Bound states of a waveguide link with two leads

· · · · ↑ · ·
← A · B C · ·
· D E F · · ·
· · · G H · ·
I J K L M N O
P Q R · · · ·

A to R are unit squares. Each arrow continues its row or column to infinity. With hard walls, bound the eigenvalues λₙ of −∇² below the continuum.

Bounds are rounded outwards (lower ones down, upper ones up). Gaps and binding energies come from the printed numbers.

The leads are 1 wide, so the continuum's edge is π² = 9.869604. Hersch's method gives each shared border its own number p, and adds p∫ψ² over that border to the energy on one side and −p∫ψ² on the other, which changes nothing in total. Each piece then separates into intervals with these Robin coefficients at their ends (∞ at walls), and λ₁ is at least the lowest piece's level. The table gives each interval's two coefficients and its ground state, with rounded constants and coordinates measured within the piece, and adds up the exact levels, each rounded down.

piece | x ends: ground state | y ends: ground state | level ≥
A | (2.55, ∞): sin(2.39(1−x)) | (−1.68, ∞): sinh(1.53(1−y)) | 5.70 − 2.34 = 3.36
B | (∞, 1.68): sin(2.22x) | (−1.47, ∞): sinh(1.24(1−y)) | 4.92 − 1.55 = 3.37
C | (−1.68, ∞): sinh(1.53(1−x)) | (∞, 2.55): sin(2.39y) | −2.34 + 5.70 = 3.36
D | (∞, −1.47): sinh(1.24x) | (∞, 1.68): sin(2.22y) | −1.55 + 4.92 = 3.37
E | (1.47, −2.54): cosh(2.55x + 0.66) | (∞, ∞): sin(πy) | −6.50 + 9.86 = 3.36
F | (2.54, ∞): sin(2.39(1−x)) | (−1.53, 1.47): cosh(1.53(1−y) + 1.9) | 5.69 − 2.36 = 3.33
G | (∞, 0.7): sin(1.92x) | (−0.77, 1.53): sinh(0.579(1−y) + 0.40) | 3.68 − 0.34 = 3.34
H | (−0.7, ∞): sin(0.921(1−x)) | (0.02, ∞): sin(1.58(1−y)) | 0.84 + 2.50 = 3.34
I | (∞, −0.69): sin(0.935x) | (0, ∞): cos(πy/2) | 0.87 + 2.46 = 3.33
J | (0.69, 0.33): cos(0.957x − 0.62) | (−0.02, ∞): sin(1.56(1−y)) | 0.91 + 2.42 = 3.33
K | (−0.33, 0.52): sin(0.132(1−x) + 0.25) | (0.48, ∞): sin(1.83(1−y)) | 0.01 + 3.34 = 3.35
L | (−0.52, 0.25): cosh(0.662(1−x) + 0.40) | (∞, 0.77): sin(1.95y) | −0.44 + 3.79 = 3.35
M | (−0.25, 2.55): sin(0.956(1−x) + 0.36) | (∞, −0.02): sin(1.56y) | 0.91 + 2.42 = 3.33
N | (−2.55, 2.58): sinh(2.55(1−x) + 2.6) | (∞, ∞): sin(πy) | −6.51 + 9.86 = 3.35
O | (−2.58, ∞): sinh(2.55(1−x)) | (∞, ∞): sin(πy) | −6.50 + 9.86 = 3.36
P | (∞, −0.69): sin(0.935x) | (∞, 0): sin(πy/2) | 0.87 + 2.46 = 3.33
Q | (0.69, 0.25): cos(0.914x − 0.65) | (∞, 0.02): sin(1.58y) | 0.83 + 2.50 = 3.33
R | (−0.25, ∞): sin(1.39(1−x)) | (∞, −0.48): sin(1.19y) | 1.94 + 1.40 = 3.34

The leads at A and C, with p = −2.55, have π² − 2.55² ≥ 3.36. So λ₁ ≥ 3.33.

Cutting off a lead 1.5 widths down with a Robin wall of coefficient κ leaves a tail that costs at least its threshold minus κ². So λₙ is at least the smaller of that and the cut region's n-th level, which finite elements bound by Lehmann–Goerisch. The same functions, with tails that decay at the rate κ, give upper bounds. Binding is the edge minus the upper bound.

n | κ | lower | upper | binding/edge | gap/binding
1 | 2.526 | 3.48444 | 3.48446 | 64.7% | 0.00031%
2 | 2.361 | 4.29099 | 4.29103 | 56.5% | 0.00072%
3 | 1.83 | 6.51924 | 6.51932 | 33.9% | 0.0024%
4 | 1.554 | 7.45352 | 7.45387 | 24.5% | 0.014%
5 | 1.138 | 8.57354 | 8.57377 | 13.1% | 0.018%
6 | 0.8959 | 9.06630 | 9.06660 | 8.14% | 0.037%
7 | 0.6066 | 9.50103 | 9.50148 | 3.73% | 0.12%

Neumann cuts at the arrows' tails leave level 8 at or above 10.30, so exactly seven levels lie below the edge. The maps give the trial probabilities in percent (uncertified), with the sign of ψ, or ± where both signs matter.

n = 1, with under 1% in the leads:
 · <1  · <1 <1  ·  ·
 · <1 <1 <1  ·  ·  ·
 ·  ·  · <1 <1  ·  ·
 9 29 13  1 <1 <1 <1
 9 29 10  ·  ·  ·  ·

n = 2, with under 1% in the leads:
  ·  <1   ·  <1  <1   ·   ·
  ·  <1  <1  +1   ·   ·   ·
  ·   ·   · +26 +21   ·   ·
 <1  −1  +1 +25 +23  +1  <1
 <1  −1  <1   ·   ·   ·   ·

n = 3, with under 1% in the leads:
  ·  <1   ·  <1  <1   ·   ·
  ·  <1  <1  <1   ·   ·   ·
  ·   ·   ·  <1  −1   ·   ·
−18  ±9 +26  +2  −1  <1  <1
−18  ±8 +17   ·   ·   ·   ·

n = 4, with 1% in the leads:
  ·  +1   · +20  +7   ·   ·
  ·  +2 +12 +45   ·   ·   ·
  ·   ·   ·  +6  ±1   ·   ·
 <1  <1  <1  −1  −4  <1  <1
 <1  <1  <1   ·   ·   ·   ·

n = 5, with 14% in the leads:
  · +37   ·  −3  −4   ·   ·
  · +34  +7  −1   ·   ·   ·
  ·   ·   ·  <1  <1   ·   ·
 <1  <1  <1  <1  <1  <1  <1
 <1  <1  <1   ·   ·   ·   ·

n = 6, with 15% in the leads:
  ·  +2   · +12 +26   ·   ·
  ·  +1  −1  −7   ·   ·   ·
  ·   ·   · −13  ±2   ·   ·
 <1  <1  <1  ±1 +15  +5  <1
 <1  <1  <1   ·   ·   ·   ·

n = 7, with 7% in the leads:
  ·  +1   ·  +1  +6   ·   ·
  ·  <1  −2  −4   ·   ·   ·
  ·   ·   ·  ±4  −6   ·   ·
 +3  ±1  +9 +24 −14  −8  −1
 +2  −5  −2   ·   ·   ·   ·